Lower bounds from spin-reflection positivity for a Möbius ladder with 4 rungs in the attractive Hubbard model

The eight sites have one orbital each, and the 12 bonds are 1–2–…–8, 1–5, 1–8, 2–6, 3–7 and 4–8. The Hamiltonian is H = −t Σ hᵢⱼ + U Σ nᵢ↑nᵢ↓, where hᵢⱼ = Σσ (c†ᵢσ cⱼσ + h.c.) hops along a bond. Here t = 1 and U = −1, so energies are in units of t.

E(N) is the lowest energy of this finite lattice model with N electrons. We certify E(4) and its even neighbours.

Bounds are rounded outwards (lower ones down, upper ones up), unless marked ≈. Differences and percentages come from the printed numbers, and errors marked < are rounded up.

Every multiplet of 4 electrons has a state with two of each spin. Its amplitudes form a 28×28 matrix W, indexed by the up and down occupations a and b. H acts as L(W) = TW + WT + D∘W, where T is the one-body operator for two spinless fermions, ∘ multiplies entries and D(a, b) = −a·b. So D is minus a Gram matrix.

Replacing a Hermitian W by |W| can't raise that term and changes no other, so some lowest state has W₀ ⪰ 0 (Lieb). If W ≻ 0 and L(W) ⪰ eW, then E(4) tr(W₀W) = tr(W₀L(W)) ≥ e tr(W₀W). This matrix form of Barta's bound needs only 28×28 factorizations for 784 amplitudes. The one-electron levels are −3, −1 (twice), −0.414 (twice), 1 and 2.414 (twice). W = 1 has L(W) = 2T − 2, so the lowest two give e ≈ 2×(−4.000) − 2 = −10.000. The best determinant found gives −8.63332 and a converged Lanczos vector −8.74822. Errors below are measured from the latter, as shares of the correlation energy between the two, 0.11490.

The matrix exp(−βT) is a number-projected BCS state, and multiplying its entries by exp(−gD), a Gutzwiller factor, keeps it positive. With tr W² = 1 and δ = 10⁻⁷ added to the diagonal, the largest e and the Rayleigh quotient bracket E(4) (a dash is below −100):

β | g = 0 | g = 0.05 | g = 0.1 | g = 0.2 | g = 0.3
0.3 | [−9.27, −6.7] | [−9.29, −6.5] | [−9.31, −6.4] | [−9.35, −6.1] | [−9.39, −5.8]
0.5 | [−9.06, −7.94] | [−9.08, −7.85] | [−9.10, −7.75] | [−9.15, −7.5] | [−9.19, −7.2]
0.7 | [−11.7, −8.39] | [−8.98, −8.35] | [−8.99, −8.29] | [−9.03, −8.14] | [−9.08, −7.94]
1.5 | [–, −8.660] | [−27, −8.681] | [−10.7, −8.689] | [−8.845, −8.666] | [−8.90, −8.58]
3 | [–, −8.676] | [−33, −8.709] | [−15.0, −8.731] | [−9.9, −8.738] | [−8.811, −8.693]
10 | [–, −8.62] | [−41, −8.663] | [−26, −8.690] | [−22, −8.709] | [−24, −8.678]

The best lower bound here, at β = 3 and g = 0.3, errs by 55%, and the best upper bound, at β = 3 and g = 0.2, by 8.9%. Lanczos vectors grown from W = 1 needn't be positive, so δ is tuned for their lower bounds.

steps | least eigenvalue of W | δ | E(4) ≥ | error | E(4) ≤ | error
4 | −0.02 | 0.1 | −9.06 | 271% | −8.433 | 274%
8 | 0.001 | 0.03 | −8.811 | 55% | −8.7446 | 3.2%
12 | 0.001 | 3×10⁻⁴ | −8.74889 | 0.58% | −8.74822 | <0.009%

After 26 Lanczos steps, W's eigenvalues begin 0.688, 0.688, 0.149, 0.149 and 0.049. With δ = 10⁻⁷ it proves −8.74823 ≤ E(4) ≤ −8.74822, in <0.01 s. Other sectors go the same way.

N | size of W | free electrons | E(N) ≥ | E(N) ≤ | E(N) − E(N − 2)
2 | 8 | −6.000 | −6.1463 | −6.1462 | –
4 | 28 | −8.000 | −8.7483 | −8.7482 | [−2.6021, −2.6019]
6 | 56 | −10.000 | −11.2941 | −11.2940 | [−2.5459, −2.5457]
8 | 70 | −10.828 | −13.1168 | −13.1167 | [−1.8228, −1.8226]

So at N = 4 the next pair costs 0.0560 to 0.0564 more than the last, against 0.000 for free electrons.